Exactly solvable pieces for the spin-1/2 Heisenberg model on the J₁–J₂ Lieb lattice, J = (1, 1/2)

Spins 1/2 sit on the infinite J₁–J₂ Lieb lattice. Its 2D cell has three sites (A1, A2, B), and B(0,1) is B shifted by (0,1) cells. Each cell's eight bonds form two symmetry classes:
class 1, J₁ = 1: A1–B, A1–B(0,1), A2–B, A2–B(1,0) (first neighbours, making a connected net)
class 2, J₂ = 1/2: A1–A2, A1–A2(−1,0), A1–A2(0,1), A1–A2(−1,1) (second neighbours, making a connected net)
H = Σ J Sᵢ·Sⱼ counts each bond once, with ħ = 1. Bound the ground-state energy per site, e.

Decimal bounds are rounded outwards (lower ones down, upper ones up). Gaps and percentages come from the printed numbers.

Let cₖ be the mean of ⟨S·S⟩ over class k. The classes have 4/3 and 4/3 bonds per site, so e = (4/3)c₁ + (2/3)c₂. An operator inequality on a small piece, averaged over its symmetry copies, constrains c₁ and c₂ in any state. Minimizing e under such constraints gives a lower bound. A piece's sites are numbered as listed, and a sum of spins shares its letter with its quantum number.

Single bonds allow −3/4 ≤ c₁, c₂ ≤ 1/4, so e ≥ −3/2, with the optimum c = (−3/4, −3/4).

Stars.
(a) On the four-arm star {B, A1, A2, A1(0,−1), A2(−1,0)}, K = S₂+S₃+S₄+S₅ and T = S₁+K give S₁·K = (1/2)T(T+1) − (1/2)K(K+1) − 3/8, with minimum −3/2 at (K, T) = (2, 3/2) (next −1 at (1, 1/2), then 0 at (0, 1/2)). Its four bonds of class 1 give 4c₁ ≥ −3/2, which the last optimum's −3 violates.
(b) On the six-arm star {A1, A2, B, A2(−1,0), A2(0,1), B(0,1), A2(−1,1)}, K = S₂+…+S₇ and T = S₁+K give S₁·K = (1/2)T(T+1) − (1/2)K(K+1) − 3/8, with minimum −2 at (K, T) = (3, 5/2) (next −3/2 at (2, 3/2), then −1 at (1, 1/2)). Its bonds 1–3, 1–6 (class 1) and 1–2, 1–4, 1–5, 1–7 (class 2) give 2c₁ + 4c₂ ≥ −2, which the last optimum's −9/2 violates.
By (a) and (b), e = (1/4)(4c₁) + (1/6)(2c₁ + 4c₂) ≥ −3/8 − 1/3 = −17/24, now at c = (−3/8, −5/16).

Simplices.
(c) On the triangle {A1, A2, B}, T = S₁+S₂+S₃ gives S₁·S₂ + S₁·S₃ + S₂·S₃ = (1/2)T(T+1) − 9/8, with minimum −3/4 at T = 1/2 (next 3/4 at 3/2). Its bonds 1–3, 2–3 (class 1) and 1–2 (class 2) give 2c₁ + c₂ ≥ −3/4, which the last optimum's −17/16 violates.
By (c), e = (2/3)(2c₁ + c₂) ≥ −1/2, now at c = (−3/16, −3/8).

Complete multipartite pieces gain nothing, as c = (−1/4, −1/4) has the same energy and satisfies the earlier ones and all 3 inequalities kept for these pieces, which aren't listed here.

Pieces with weighted inner bonds.
(d) On the bow tie {B, A1, A2(−1,0), A2, A1(0,−1)}, K = S₂+S₃, L = S₄+S₅, M = K+L and T = S₁+M give 2S₁·M + S₄·S₅ + S₂·S₃ = T(T+1) − M(M+1) + (1/2)L(L+1) + (1/2)K(K+1) − 9/4, with minimum −5/2 at (K, L, M, T) = (0, 1, 1, 1/2) and (1, 1, 2, 3/2) (next −3/2 at (0, 0, 0, 1/2) and (1, 1, 1, 1/2)), up to swapping like groups of sites. Its bonds 1–2, 1–3, 1–4, 1–5 (class 1) and 2–3, 4–5 (class 2), counted with their weights, give 8c₁ + 2c₂ ≥ −5/2, which the last optimum's −5/2 just meets.
(e) On the 7-site piece {A1, B, A2, A2(−1,0), B(0,1), A2(0,1), A2(−1,1)}, K = S₃+S₄, L = S₂+K, M = S₆+S₇, N = S₅+M, P = L+N and T = S₁+P give 3S₁·P + S₅·M + S₂·K = (3/2)T(T+1) − (3/2)P(P+1) + (1/2)N(N+1) − (1/2)M(M+1) + (1/2)L(L+1) − (1/2)K(K+1) − 15/8, with minimum −5 at (K, L, M, N, P, T) = (1, 1/2, 1, 1/2, 1, 1/2), (1, 1/2, 1, 3/2, 2, 3/2) and (1, 3/2, 1, 3/2, 3, 5/2) (next −4 at (0, 1/2, 1, 1/2, 1, 1/2) and (0, 1/2, 1, 3/2, 2, 3/2)), up to swapping like groups of sites. Its bonds 1–2, 1–5, 2–3, 2–4, 5–6, 5–7 (class 1) and 1–3, 1–4, 1–6, 1–7 (class 2), counted with their weights, give 10c₁ + 12c₂ ≥ −5, which the last optimum's −11/2 violates.
By (d) and (e), e = (7/57)(8c₁ + 2c₂) + (2/57)(10c₁ + 12c₂) ≥ −35/114 − 10/57 = −55/114, now at c = (−5/19, −15/76).

Trial states give upper bounds.
Point the spins in a plane, with A1 at 0°, A2 at 120°, B at 240° in every cell. Then c₁ = (1/4)cos 120° and c₂ = (1/4)cos 120°, so e ≤ −1/4 = −0.25.
Put B down and A1 and A2 up in every cell. Then 4 of 4 and 0 of 4 bonds are antiparallel, so c = (−1/4, 1/4) and e ≤ −1/6 < −0.1666.
On each antiparallel bond, with i up and j down, now apply exp(−2iθ SˣᵢSʸⱼ), and write s = sin θ, u = cos θ. These gates commute, and a partner of spin S shortens a site's mean spin by u^(2S). Summing 2S over a site's partners gives m = 2 (A1, A2) and 4 (B). With g = uᵐ⁻¹, a gated bond's ⟨S·S⟩ is multiplied by gᵢgⱼ + s(gᵢ + gⱼ), and any other's by u^(2S) for each partner that its ends don't share:
  c₁ = −(1/4)u⁴ − (1/4)su − (1/4)su³
  c₂ = (1/4)u²
At s = 0.42, c ≈ (−0.34335, 0.20590) and e ≤ −0.3205.
Or isolate the braced square {B(0,1), A2(0,1), A1, A1(0,1)} and the bond {A2, B}, repeated by (1,1) and (1,−1). Rotation-averaged ground states make all other bonds vanish. On {B(0,1), A2(0,1), A1, A1(0,1)}, K = S₃+S₄, L = S₂+K and T = S₁+L give S₁·L + (1/2)S₂·K = (1/2)T(T+1) − (1/4)L(L+1) − (1/4)K(K+1) − 9/16, with minimum −5/4 at (K, L, T) = (1, 1/2, 0). So e ≤ (−5/4 − 3/4)/6 = −1/3 < −0.3333.

Each row keeps the pieces above it, except in the last column. Gaps run from the exact fractions above to the −1/3 of the product of pieces, relative to its magnitude.
pieces added | inequalities kept for these pieces (the strongest for each left side) | e ≥ | gap | e ≥ from these and single bonds
single bonds | 4 | −1.5000 | 350% | −1.5000
stars | 6 | −0.7084 | 113% | −0.7084
simplices | 1 | −0.5000 | 50% | −0.5000
complete multipartite pieces | 3 | −0.5000 | 50% | −0.8334
pieces with weighted inner bonds | 23 | −0.4825 | 45% | −0.4825
The last column also rests on:
  4c₁ + 4c₂ ≥ −2, from equal weights on the square pyramid {B, A1, A1(0,−1), A2, A2(−1,0)}
  for complete multipartite pieces, e = (2/3)c₁ + (1/6)(4c₁ + 4c₂) ≥ −1/2 − 1/3 = −5/6
Of the inequalities kept in all rows together, 27 aren't printed above, as no bound in the table needs them.

So −0.4825 ≤ e ≤ −0.3333. The product of pieces, with c = (−3/16, −1/8), leaves slack 3/4 in (d) and 13/8 in (e). Multiplied by 7/57 and 2/57, that is 62% and 38% of the gap of 17/114. With e ≤ −1/3, single bonds and the lettered inequalities force −0.375 ≤ c₁ ≤ −0.071; c₂ ≥ −0.358.

Varying J₂ alone also uses:
  4c₂ ≥ −3/2, from equal weights on the four-arm star {A1, A2, A2(−1,0), A2(0,1), A2(−1,1)}
The bound is then a broken line:
J₂ | optimal c | e ≥
0 to 1/4 | (−3/8, 1/4) | −1/2 + (1/3)J₂
1/4 to 6/5 | (−5/19, −15/76) | −20/57 − (5/19)J₂
6/5 to 2 | (−1/20, −3/8) | −1/15 − (1/2)J₂